Classical spins with Kitaev and single-ion terms on the fcc lattice, with J₁, K₁, J₂ and A

The infinite fcc lattice consists of the integer points (x, y, z) with x + y + z even, with metric R² = x² + y² + z². Each site has a classical unit vector S in three dimensions, and each pair of class 1 has the energy J₁ S·S′ + K₁ S_γS′_γ and each pair of class 2 has the energy J₂ S·S′. For the separation (x, y, z) from S to S′, n is the shortest integer vector along it, and γ is the axis on which n vanishes. Each site adds A S_z².

class | R² | example | pairs per site
1 | 2 | (0,0,0) to (1,1,0) | 6
2 | 4 | (0,0,0) to (2,0,0) | 3

Bound the ground-state energy per site, E₀, for (J₁, K₁, J₂, A) = (1, −4, 3, −2), (5, −1, 1, 3), (−1, 4, 1, 1) and (−4, −1, −3, 1).

Decimal bounds are rounded outwards (lower ones down, upper ones up). Gaps come from the printed bounds.

The Luttinger–Tisza method relaxes |S| = 1 on every site to ⟨|S|²⟩ = 1 on average. The energy is then a quadratic form in Fourier modes, so E₀ ≥ min λ(k), where λ is the lowest eigenvalue of Λ = ½ Σ M e^(ik·r), summed over the separations r, with M the matrix of a bond S·MS′ (and twice the single-ion matrix at r = 0). Here k·r = ux + vy + wz. The nonzero upper entries are
Λ(x,x) = 2J₁(cos u cos v + cos u cos w + cos v cos w) + 2K₁ cos v cos w + J₂(cos 2u + cos 2v + cos 2w)
Λ(y,y) = 2J₁(cos u cos v + cos u cos w + cos v cos w) + 2K₁ cos u cos w + J₂(cos 2u + cos 2v + cos 2w)
Λ(z,z) = 2J₁(cos u cos v + cos u cos w + cos v cos w) + 2K₁ cos u cos v + J₂(cos 2u + cos 2v + cos 2w) + A

Symmetric points of the zone, with some exact eigenvalues, are:
k₁ = (0°, 0°, 0°): 6J₁ + 2K₁ + 3J₂ (×2), 6J₁ + 2K₁ + 3J₂ + A
k₂ = (180°, 0°, 0°): 3J₂ − 2J₁ − 2K₁, 3J₂ + A − 2J₁ − 2K₁, 2K₁ + 3J₂ − 2J₁
k₃ = (0°, 0°, 180°): 3J₂ − 2J₁ − 2K₁ (×2), 2K₁ + 3J₂ + A − 2J₁
k₄ = (180°, 0°, 90°): J₂ + A − 2J₁ − 2K₁, J₂ − 2J₁ (×2)
k₅ = (90°, 90°, 90°): −3J₂ (×2), A − 3J₂

For (1, −4, 3, −2), the largest singular value of M is 3 in class 1 and 3 in class 2, and the single-ion term is at least −2, so term by term E₀ ≥ −6·3 − 3·3 − 2 = −29.
In floating point, λ = 5, −1, −3, 1, −11 at the symmetric points. The least found is −11, at k₅. A grid of N steps along each reciprocal period misses at most B(2π/N)²/8, where B sums bounds on Λ's second derivatives in those phases. With B = 42, the grids N = 8, 64, 8192 (refined only where needed, in interval arithmetic) each have the least λ = −11, and so prove E₀ ≥ −14.3, −11.051, −11.0001, in 0.3 s.
Collinear spins with periods (1,0,1), (0,1,1), (1,1,−2), pointing along [0,0,−1] at (0,0,0); [0,0,1] at (2,0,0), have energies per site, coupling by coupling, of (0, 0, −9, −2) and E = −11. So −11.0001 ≤ E₀ ≤ −11. Relative to the size of the upper bound, the gaps were 164% (terms) and 0.00091% (Luttinger–Tisza, all from the grid and rounding).

For (5, −1, 1, 3), the largest singular value of M is 5 in class 1 and 1 in class 2, and the single-ion term is at least 0, so term by term E₀ ≥ −6·5 − 3·1 = −33.
Here λ = 31, −9, −6, −9, −3 at the symmetric points. The least found is −19/2, at k = (180°, 0°, 60°). With B = 51, the grids N = 8, 64, 8192 have the least λ = −9.4142, −9.4984, −19/2, and so prove E₀ ≥ −13.4, −9.560, −9.5001, in 1 s. The eigenvector there is linearly polarized.
Coplanar spins, optimized in the 8-site cell with periods (2,0,0), (0,2,0), (1,1,4) (directions not listed), have energies (−10, −1.4142, 2, 0) and E ≤ −9.4142. So −9.5001 ≤ E₀ ≤ −9.4142. The gaps were 251% (terms) and 0.91% (Luttinger–Tisza).

For (−1, 4, 1, 1), the largest singular value of M is 3 in class 1 and 1 in class 2, and the single-ion term is at least 0, so term by term E₀ ≥ −6·3 − 3·1 = −21.
Here λ = 5, −3, −3, −4, −3 at the symmetric points. The least found is −5, at k = (180°, 90°, 0°). With B = 24, the grids N = 8, 64, 8192 each have the least λ = −5, and so prove E₀ ≥ −6.9, −5.029, −5.0001, in 0.5 s.
Collinear spins, optimized in the 32-site cell with periods (4,0,0), (0,4,0), (0,0,4) (directions not listed), have energies (2, −8, 1, 0) and E = −5. So −5.0001 ≤ E₀ ≤ −5. The gaps were 320% (terms) and 0.0020% (Luttinger–Tisza, all from the grid and rounding).

For (−4, −1, −3, 1), the largest singular value of M is 5 in class 1 and 3 in class 2, and the single-ion term is at least 0, so term by term E₀ ≥ −6·5 − 3·3 = −39.
Here λ = −35, −3, −2, 5, 9 at the symmetric points. The least found is −35, at k₁. With B = 66, the grids N = 8, 64, 8192 each have the least λ = −35, and so prove E₀ ≥ −40.1, −35.080, −35.0001.
Parallel spins along (0,1,0) have energies (−24, −2, −9, 0) and E = −35. So −35.0001 ≤ E₀ ≤ −35. The gaps were 11% (terms) and 0.00029% (Luttinger–Tisza, all from the grid and rounding).